Counting the bound states of a Hulthén potential with exponential terms

(a) A particle in three dimensions has H = −∇² + V with V = −1/(e^r − 1) − 2e^(−r) (ħ²/2m = 1). How many levels E₀ < E₁ < … lie below the continuum among s states? Also enclose the highest of them.
(b) As in (a), with V = −6/(e^r − 1) − 2e^(−r).

Bounds are rounded outwards (lower ones down, upper ones up). Gaps and percentages come from the rounded numbers as printed.

(a) All levels below are those among s states. On u = rψ, with u(0) = 0, H acts as −u″ + Vu. Put z = 1 − e^(−r) ∈ (0, 1), so that z′ = 1 − z and V = −1/z − 1 + 2z. The continuum starts at 0, which is also the min–max value of any level that doesn't exist.

The Hulthén potential V₀ = −3/z has levels eₙ = −(3 + (n + 1)²)²/(2n + 2)² while (n + 1)² < 3, and a continuum from −3. Since
  z(V − V₀ − 3) = 2 − 4z + 2z² = 2(1 − z)² ≥ 0
min–max gives E₁ ≥ −3 + 3 = 0. So there is at most one level among s states.

Take u = (1 + z/2)φ with φ = z e^(−r/2), so that u′/φ = 1/z − 1/2 − 5z/4. Averaging over the normalized φ², ⟨zⁿ⁺¹⟩/⟨zⁿ⟩ = (n + 3)/(n + 4), so ⟨1/z²⟩ = 3, ⟨1/z⟩ = 3/2, ⟨z⟩ = 3/4, ⟨z²⟩ = 3/5 and ⟨z³⟩ = 1/2. Then
  norm = ⟨1 + z + z²/4⟩ = 1 + 3/4 + 3/20 = 19/10
  kinetic = ⟨1/z² − 1/z − 9/4 + 5z/4 + 25z²/16⟩ = 3 − 3/2 − 9/4 + 15/16 + 15/16 = 9/8
  potential = ⟨−1/z − 2 + 3z/4 + 7z²/4 + z³/2⟩ = −3/2 − 2 + 9/16 + 21/20 + 1/4 = −131/80
and E₀ ≤ (9/8 − 131/80)/(19/10) = −41/152 < −0.26973. That is below 0, so the count among s states is exactly one.

For real W(r), integrating ‖u′ + Wu‖² by parts gives H = A†A + U, with A = d/dr + W and U = V + W′ − W² (it is enough to treat u that vanish near r = 0). As A†A ≥ 0, E₀ ≥ inf U, and a number lies under U if the difference can be written with no negative term. With W = a/z + b, U = −(a² + a)/z² + (−2ab + a − 1)/z − b² − 1 + 2z, and inf U is largest near a = −1.00 and b = 1.47. For W = 3/2 − 1/z,
  W′ = 1/z² − 1/z and W² = 1/z² − 3/z + 9/4
  U = 1/z − 13/4 + 2z
  z(U + 7/16) = 1 − 45z/16 + 2z² = 2(z − 45/64)² + 23/2048 ≥ 0
so E₀ ≥ −7/16 = −0.4375.

So −0.43750 ≤ E₀ ≤ −0.26973, a gap of 62% of its binding energy. Numerically (uncertified) E₀ ≈ −0.269976. On the same scale the lower bound misses it by 62%, and the upper by 0.091%.

(b) Put z = 1 − e^(−r) ∈ (0, 1), so that z′ = 1 − z and V = −6/z + 4 + 2z.

The Hulthén potential V₀ = −9/z has levels eₙ = −(9 + (n + 1)²)²/(2n + 2)² while (n + 1)² < 9, and a continuum from −9. Since
  z(V − V₀ − 9) = 3 − 5z + 2z² = (1 − z)(3 − 2z) ≥ 0
min–max gives E₂ ≥ −9 + 9 = 0. So there are at most two levels among s states.

Take φ = z e^(−2r/3) and the orthogonal χ = (z − 9/13)φ. Matrix elements are taken as (g, Hh) = ∫(g′h′ + Vgh). Averaging over the normalized φ², ⟨zⁿ⁺¹⟩/⟨zⁿ⟩ = 3(n + 3)/(3n + 13), so ⟨1/z²⟩ = 35/9, ⟨1/z⟩ = 5/3, ⟨z⟩ = 9/13, ⟨z²⟩ = 27/52 and ⟨z³⟩ = 405/988. Then
  (φ, Hφ) = ⟨1/z² − 28/(3z) + 61/9 + 2z⟩ = 35/9 − 140/9 + 61/9 + 18/13 = −410/117
  (φ, Hχ) = ⟨−9/(13z²) + 110/(13z) − 217/13 + 826z/117 + 2z²⟩ = −35/13 + 550/39 − 217/13 + 826/169 + 27/26 = 653/1014
  (χ, Hχ) = ⟨81/(169z²) − 1224/(169z) + 4033/169 − 13892z/507 + 976z²/117 + 2z³⟩ = 315/169 − 2040/169 + 4033/169 − 41676/2197 + 732/169 + 405/494 = −13483/83486
  ‖χ‖² = ⟨81/169 − 18z/13 + z²⟩ = 81/169 − 162/169 + 27/52 = 27/676
The Ritz values solve (E + 410/117)(E + 26966/6669) = 426409/41067, so E₀ ≤ −1936/513 − √((1798/6669)² + 426409/41067) < −7.007 and E₁ ≤ −1936/513 + √((1798/6669)² + 426409/41067) < −0.540. That is below 0, so the count among s states is exactly two.

The Hulthén potential V₀ = −7/z has levels eₙ = −(7 + (n + 1)²)²/(2n + 2)² while (n + 1)² < 7, and a continuum from −7. Since
  z(V − V₀ − 109/16) = 1 − 45z/16 + 2z² = 2(z − 45/64)² + 23/2048 ≥ 0
min–max gives E₁ ≥ −121/16 + 109/16 = −3/4.

So −0.750 ≤ E₁ ≤ −0.540, a gap of 39% of its binding energy. Numerically (uncertified) E₁ ≈ −0.5447. On the same scale the lower bound misses it by 38%, and the upper by 0.86%.